Is there a gap in a qubit chain with the move 011 ↔ 111?

Each site of an infinite chain has the states |0⟩, |1⟩, and H = Σhᵢ, where hᵢ acts on 3 consecutive sites as P₁ + 2P₂, with orthogonal projectors on
P₁: |011⟩ − 2|111⟩
P₂: |110⟩
Bound Δ, the infimum of the positive spectrum over all finite defects and domain walls between zero-energy states.

All bounds are rounded outwards (lower ones down, upper ones up). The percentage width comes from the printed bounds, as does the percentage after “at least”, which is rounded down.

Up to period 3, the repeating patterns on which no term acts are 0, 01 and 001.

Upper bounds. H maps a finite defect in such patterns only to other shapes and positions of it, and any positive level among these is at least Δ. A search of hundreds of defects for low levels gave this example:
- …0101 1 000… reaches more than 1000 shapes. Keeping 3, 10, 40, 200, 1000 of them, always adding the narrowest neighbour (widths up to 4, 6, 8, 10, 12), and minimizing ⟨H²⟩/⟨H⟩, which ignores zero modes, gives Δ ≤ 2.101, 2.0053, 2.00355, 2.00354, 2.00354.

On 4 sites, h₁+h₂ splits the strings on which it acts into connected classes:
0011 0111 1011 1111: [[1,−2,0,0], [−2,5,0,−2], [0,0,1,−2], [0,−2,−2,8]]/5, characteristic polynomial x(x − 1)(5x² − 10x + 1), eigenvalues 0, (5 − 2√5)/5, 1, (5 + 2√5)/5
0110 1110: [[11,−2], [−2,14]]/5, eigenvalues 2, 3
1100 (and 1 more with this spectrum): 2

On 5 sites, h₁+h₂+h₃ has these classes:
00011 00111 01011 01111 10011 10111 11011 11111: [[1,−2,0,0,0,0,0,0], [−2,5,0,−2,0,0,0,0], [0,0,1,−2,0,0,0,0], [0,−2,−2,9,0,0,0,−2], [0,0,0,0,1,−2,0,0], [0,0,0,0,−2,5,0,−2], [0,0,0,0,0,0,11,−2], [0,0,0,−2,0,−2,−2,12]]/5, eigenvalues 0.00330, 0.0241, 0.111, 0.985, …
00110 01110 10110 11110: [[11,−2,0,0], [−2,15,0,−2], [0,0,11,−2], [0,−2,−2,18]]/5, characteristic polynomial (x − 2)(x − 3)(5x² − 30x + 41), eigenvalues 2, (15 − 2√5)/5, 3, (15 + 2√5)/5
01100 11100 (and 1 more with this spectrum): [[11,−2], [−2,14]]/5, eigenvalues 2, 3
11000 (and 2 more with this spectrum): 2

A short certificate, checked exactly, is M = 0.83{h₁,h₂} + 0.3{h₂,h₃} − 0.13{h₃,h₄} + 1.3{h₁,h₃} − 0.3{h₂,h₄} + {h₁,h₄} + ΣᵢΣ_P aᵢ(P) g(P) Pᵢ ≥ 0, where h = Σg(P) P:
projector | g | a₁, a₂, a₃, a₄ | g − Σa
P₁ | 1 | −1.8, 0.8, 0.5, 0.47 | 1.03
P₂ | 2 | 0.53, 0.35, 0.01, 0.08 | 1.03
The anticommutators have total weight 1 at each distance up to 3, as in H², and farther terms commute and have products ≥ 0. So the translates of M add up to at most H² − 1.03H, and Δ ≥ 1.03.

Lower bounds. Let εₘ be the least nonzero level of m consecutive terms with open ends. Terms more than 2 apart commute, so their products are ≥ 0, and ‖h‖ ≤ 2. Squaring the block and adding its translates, as Knabe did, then gives Δ ≥ (mεₘ − 2² × 2)/(m − 2), which no length below makes positive. More flexibly, a semidefinite program makes Σᵢⱼhᵢhⱼ/(m − |i − j|) − γΣhᵢ/m + Y⊗1 − 1⊗Y ≥ 0 on the block, where Y acts on the excited states of m − 1 terms, within each class of strings that they connect. Over all translates Y cancels and only distant products are missing, so H² ≥ γH and Δ ≥ γ.
m | largest matrix | εₘ ≥ | in the class of | unknowns in Y | γ | seconds
3 | 8 | 0.00330 | 00011 | 11 | fails (≈ −1.1) | 0.03
4 | 16 | 0.00351 | 000011 | 55 | 1.9994 | 0.1
5 | 32 | 0.00353 | 0000011 | 206 | 2.00344 | 0.2
6 | 64 | 0.00353 | 00000011 | – | not run | 0.01
7 | 128 | 0.00353 | 000000011 | – | not run | 0.03
8 | 256 | 0.00353 | 0000000011 | – | not run | 0.08

What mattered at m = 5. Each version of that inequality is limited by a worst block state (uncertified), whose products at distance 0, 1, … add up to about the best γ, in units of its energy. With Y = 0 it has <1, 2, 49, 5, 44% of its energy on successive terms, whereas Y forces equal shares.
version | % of its energy in the leading parts of h | products by distance | γ
Y = 0 | P₁: 94, P₂: 6 | 1.062, −0.061, −1.699, 0.060, 0.012 | none
no products beyond distance 2 | P₂: 95, P₁: 5 | 1.951, 0.040, −0.027 | 1.963
full | P₂: 100, the rest: <1 | 1.998, 0.003, −0.001, 0.003, 0.0002 | 2.00344

So 2.00344 ≤ Δ ≤ 2.00354, a width of 0.0050% of the upper bound. The level ε₈ ≤ 0.00354, with ≈0, ≈0, ≈0, <1, 3, 46, 10, 41% of its energy on successive terms, lies at least 99% below Δ: the ends put it inside the bulk gap.